Three electrons in a harmonic trap with a dimple, in one dimension

Three electrons (ħ = m = 1) move in the continuum on the whole line, in the potential v(x) = 0.125x² − exp(−(x − 0.5)²). They have the softened Coulomb repulsion w(r) = 1/√(r² + 0.25). E is the lowest doublet, and E′ the lowest quartet.

Bounds, including those on v, orbital energies and Onsager's cost, are rounded outwards (lower ones down, upper ones up). Gaps and the percentage recovered come from the printed numbers.

Cutting the line at ±7 with Neumann conditions can only lower E, and v ≥ 6.124 outside. With one, two or three electrons out there, their repulsion dropped and the rest bounded as below, the energy is at least 0.331 + 6.124 = 6.455, −0.378 + 2 × 6.124 = 11.870 or 3 × 6.124 = 18.372. So a lower bound for |x| < 7 holds on the whole line, up to 6.455.

Inside the cuts, orbitals 1 to 4 have energies of at least −0.378, 0.512, 1.078, 1.604. Dropping w gives E ≥ −2 × 0.378 + 0.512 = −0.244.

Onsager: w is positive definite, so the three electrons with countercharges 0.6, 0.9 and 0.7 at −1.75, 0.25 and 1.25 have energy ≥ 0, self-terms included. In place of their repulsion, v gains 0.6w(|x + 1.75|) + 0.9w(|x − 0.25|) + 0.7w(|x − 1.25|), at a cost of ½(3 + 0.6² + 0.9² + 0.7²)w(0) + 0.63w(1) + 0.54w(2) + 0.42w(3) ≤ 5.624. The new levels inside the cuts give E ≥ 2 × 1.842 + 2.177 − 5.624 = 0.237, recovering 21% of w's effect (about 2.34).

A preliminary trial state gives E ≤ 2.1. Bazley's inequality w ≥ P[P(w + c)⁻¹P]⁻¹P − c holds for any projection P and shift c > 0. If P keeps the orbital products with energy under the cutoff 2.1 + 3c, all others stay at or above 2.1, and a finite matrix gives the bound. Projected singly, the pairs in the orbitals (1,1,2), even or odd under exchange, would trade means for harmonic means:
pair | number | ⟨w⟩ | 1/⟨1/(w + 0.2)⟩ − 0.2
(1,1) even | 1 | 1.215 | 1.021
(1,2) odd | 1.5 | 0.837 − 0.216 ≈ 0.621 | 0.544
(1,2) even | 0.5 | 0.837 + 0.216 ≈ 1.053 | 0.836
First order is about −0.244 + 1.215 + 1.5 × 0.621 + 0.5 × 1.053 ≈ 2.429. The cutoff 2.7 keeps 19 doublets and gives 2.040. The best trial state's main configurations in the first eight orbitals have these uncertified weights.
orbitals | energy | in that matrix's lowest state | in the best trial state
(1,1,2) | −2 × 0.378 + 0.512 = −0.244 | 0.7425 | 0.7149
(1,1,4) | −2 × 0.378 + 1.604 = 0.848 | 0.0897 | 0.0979
(1,2,3) | −0.378 + 0.512 + 1.078 = 1.212 | 0.0710 | 0.0858
(1,1,3) | −2 × 0.378 + 1.078 = 0.322 | 0.0829 | 0.0779
(1,3,4) | −0.378 + 1.078 + 1.604 = 2.304 | 0.0028 | 0.0053
(1,2,4) | −0.378 + 0.512 + 1.604 = 1.738 | 0.0019 | 0.0031
(2,2,4) | 2 × 0.512 + 1.604 = 2.628 | 0.0019 | 0.0029
all others | – | 0.0073 | 0.0122

Rayleigh–Ritz with walls at ±7 gives upper bounds, and gaps are relative to w's effect, 2.34.
c | cutoff | Neumann states | lower | upper | gap | time
0.2 | 2.7 | 19 | 2.040 | 2.108 | 2.9% | 30 ms
0.7 | 4.2 | 49 | 2.071 | 2.099 | 1.2% | 40 ms
1.5 | 6.6 | 165 | 2.0846 | 2.0930 | 0.36% | 50 ms
3 | 11.1 | 660 | 2.0893 | 2.0912 | 0.081% | 0.26 s
At the fixed cutoff 6.6, c = 0.075 gives 2.0720, c = 0.75 gives 2.0810, c = 1.5 gives 2.0846 and c = 1.65 gives only the omitted states' 6.6 − 3 × 1.65 = 1.65. Altogether 2.0893 ≤ E ≤ 2.0912.

The same method encloses the other state.
state | bound without w (inside the cuts) | main orbitals and weight | lower | upper | minus E
lowest quartet | 1.212 | (1,2,3), 89% | 2.713264 | 2.713334 | [0.622064, 0.624034]

Other repulsions give:
w | E | E′ − E
0.1/√(r² + 0.25) | [0.02178, 0.02189] | [1.35354, 1.35370]
0.25/√(r² + 0.25) | [0.40501, 0.40549] | [1.20712, 1.20779]
0.5/√(r² + 0.25) | [1.0094, 1.0106] | [0.98415, 0.98582]
1.5/√(r² + 0.25) | [3.0067, 3.0102] | [0.36431, 0.36873]